Bottom of the lowest band, from local energies, in a simple cubic lattice with space group Pa3̄

A particle in the infinite continuum has H = −∇² + V, where

V = 3 C₁ + 4 C₂
C₁ = cos 2x + cos 2y + cos 2z
C₂ = cos 2x sin 2y sin z + cyclic

Lengths are in units of a/2π and energies of (2πħ/a)²/2m, for a cube of side a. Reciprocal vectors G = (h, j, l) have integer entries, and |G|² = h² + j² + l². Bound the least energy E₀, which is measured from V's mean. “+ cyclic” adds the two images, under x → y → z → x, of all the terms before it in its sum.

Bounds and percentage ranges are rounded outwards (lower limits down, upper ones up). Percentages come from the printed numbers.

Term by term V ≥ −(3×3 + 4×3) = −21, and subdividing the cell proves V ≥ v = −12.9. To improve on E₀ ≥ −12.9, write H = (∇ + ∇S)†·(∇ + ∇S) + ε, with S real and periodic. Here ε = V + ∇²S − |∇S|² is the local energy of exp(−S). The first term is nonnegative and annihilates exp(−S), so min ε ≤ E₀ ≤ max ε (Barta).

Build S from C₁ and C₂. Each symmetrized wave C below has −∇²C = tC, so its coefficient in ∇Cᵢ·∇Cⱼ is that in CᵢCⱼ times (tᵢ + tⱼ − t)/2.

wave | t | size at most
C₁ | 4 | 3
C₂ | 9 | 3
C₃ = cos(2x + y) − cos(2x − y) + cyclic | 5 | 6
C₄ = cos(2x + 2y) + cos(2x − 2y) + cyclic | 8 | 6
C₅ = cos 4x + cos 4y + cos 4z | 16 | 3
C₆ = sin 3x cos 2y sin 2z + cyclic | 17 | 3
C₇ = sin 4x cos y sin z + cyclic | 18 | 3
C₈ = cos(4x + 2y) + cos(4x − 2y) + cyclic | 20 | 6
C₉ = cos(4x + 2z) + cos(4x − 2z) + cyclic | 20 | 6
C₁₀ = cos 4x sin 2y sin z + cyclic | 21 | 3
C₁₁ = sin 4x sin y cos 2z + cyclic | 21 | 3
C₁₂ = sin 4x cos 3y sin z + cyclic | 26 | 3
C₁₃ = sin 4x cos y sin 3z + cyclic | 26 | 3
C₁₄ = cos(4x + 4y) + cos(4x − 4y) + cyclic | 32 | 6
C₁₅ = sin 4x cos 3y sin 3z + cyclic | 34 | 3
C₁₆ = cos 4x cos 4y cos 2z + cyclic | 36 | 3

C₁² = 3/2 + C₄ + (1/2) C₅, so |∇C₁|² = 6 − 2 C₅
C₁C₂ = −(1/4) C₃ − (1/2) C₂ + (1/2) C₆ + (1/2) C₁₀ + (1/2) C₁₁, so ∇C₁·∇C₂ = −C₃ − C₂ − C₆ − 2 C₁₀ − 2 C₁₁
C₂² = 3/8 − (1/8) C₁ − (1/4) C₇ + (1/16) C₈ − (1/16) C₉ + (1/4) C₁₂ + (1/4) C₁₃ − (1/16) C₁₄ − (1/4) C₁₅ + (1/8) C₁₆, so |∇C₂|² = 27/8 − (7/8) C₁ − (1/16) C₈ + (1/16) C₉ − C₁₂ − C₁₃ + (7/16) C₁₄ + 2 C₁₅ − (9/8) C₁₆

For S = s₁C₁ + s₂C₂, ε has mean −6 s₁² − 3.375 s₂², and its terms include C₁ times 3 − 4 s₁ + 0.875 s₂² and C₂ times 4 − 9 s₂ + 2 s₁s₂.

The coefficients 0.75 and 4/9 would make ∇²S cancel V. Tuned for a term-by-term estimate, S = 0.44 C₂ gives
ε = −0.6534 + 3.1694 C₁ + 0.04 C₂ + 0.0121 C₈ − 0.0121 C₉ + 0.1936 C₁₂ + 0.1936 C₁₃ − 0.0847 C₁₄ − 0.3872 C₁₅ + 0.2178 C₁₆.
The waves add up to at most 13.259 in size, so E₀ ≥ −13.92, which is no better than v.

Tuned for the true minimum, S = 0.33 C₁ + 0.32 C₂ gives
ε = −0.999 + 1.7696 C₁ + 1.3312 C₂ + 0.2112 C₃ + 0.2178 C₅ + 0.2112 C₆ + 0.0064 C₈ − 0.0064 C₉ + 0.4224 C₁₀ + 0.4224 C₁₁ + 0.1024 C₁₂ + 0.1024 C₁₃ − 0.0448 C₁₄ − 0.2048 C₁₅ + 0.1152 C₁₆.
At (π/2, π/2, π/2), ε ≈ −6.27, and subdivision proves −6.32 ≤ ε ≤ 5.1 everywhere.

Since min ε is concave in S, it can be maximized numerically, and then proved by subdivision. The listed waves join S in order of their terms' sizes in the last ε above. The shortfall is measured from the upper end of −3.969 ≤ E₀ ≤ −3.968, which Ritz's method and a Schur complement give in 514 fully symmetric functions (the ground state is positive, so it has that symmetry).

waves in S | rounded coefficients of C₁, C₂ | E₀ ≥ | relative shortfall | time
C₁ and C₂ | 0.33, 0.32 | −6.31 | 59% | 0.3 s
+ C₃, C₁₀ | 0.46, 0.27 | −5.18 | 31% | 5.1 s
+ C₅, C₆, C₁₁ | 0.55, 0.28 | −4.94 | 24% | 0.6 s
+ C₁₂, C₁₃, C₁₄, C₁₅, C₁₆ | 0.52, 0.32 | −4.69 | 18% | 0.8 s
+ C₄, C₇, C₈, C₉ | 0.44, 0.39 | −4.58 | 15% | 0.9 s

Second-order perturbation theory gives −3²×(3/2)/4 − 4²×(3/8)/9 ≈ −4.042, which is provably too low, by 1.8% to 1.9% of |E₀|.

Scale V by λ, and compare the first row's bound and relative shortfall with those of the Schur complement on the 7 functions of least t, which lowers λV among the rest to a floor proved afresh for each λ. Barta's bounds use the unrounded coefficients.

λ | E₀ at most | floor of λV | rounded coefficients in S | Barta | Schur
0.25 | −0.26027 | −3.21 | 0.14, 0.11 | −0.736 (183%) | −0.26061 (0.13%)
1 | −3.968 | −12.9 | 0.33, 0.32 | −6.31 (59%) | −4.59 (16%)
4 | −31.6 | −51.3 | 0.67, 0.77 | −36.5 (16%) | −46.9 (48%)
16 | −164.4 | −206 | 1.3, 1.6 | −173.6 (5.6%) | −227 (38%)

Barta's bound is the higher only at λ = 4 and 16.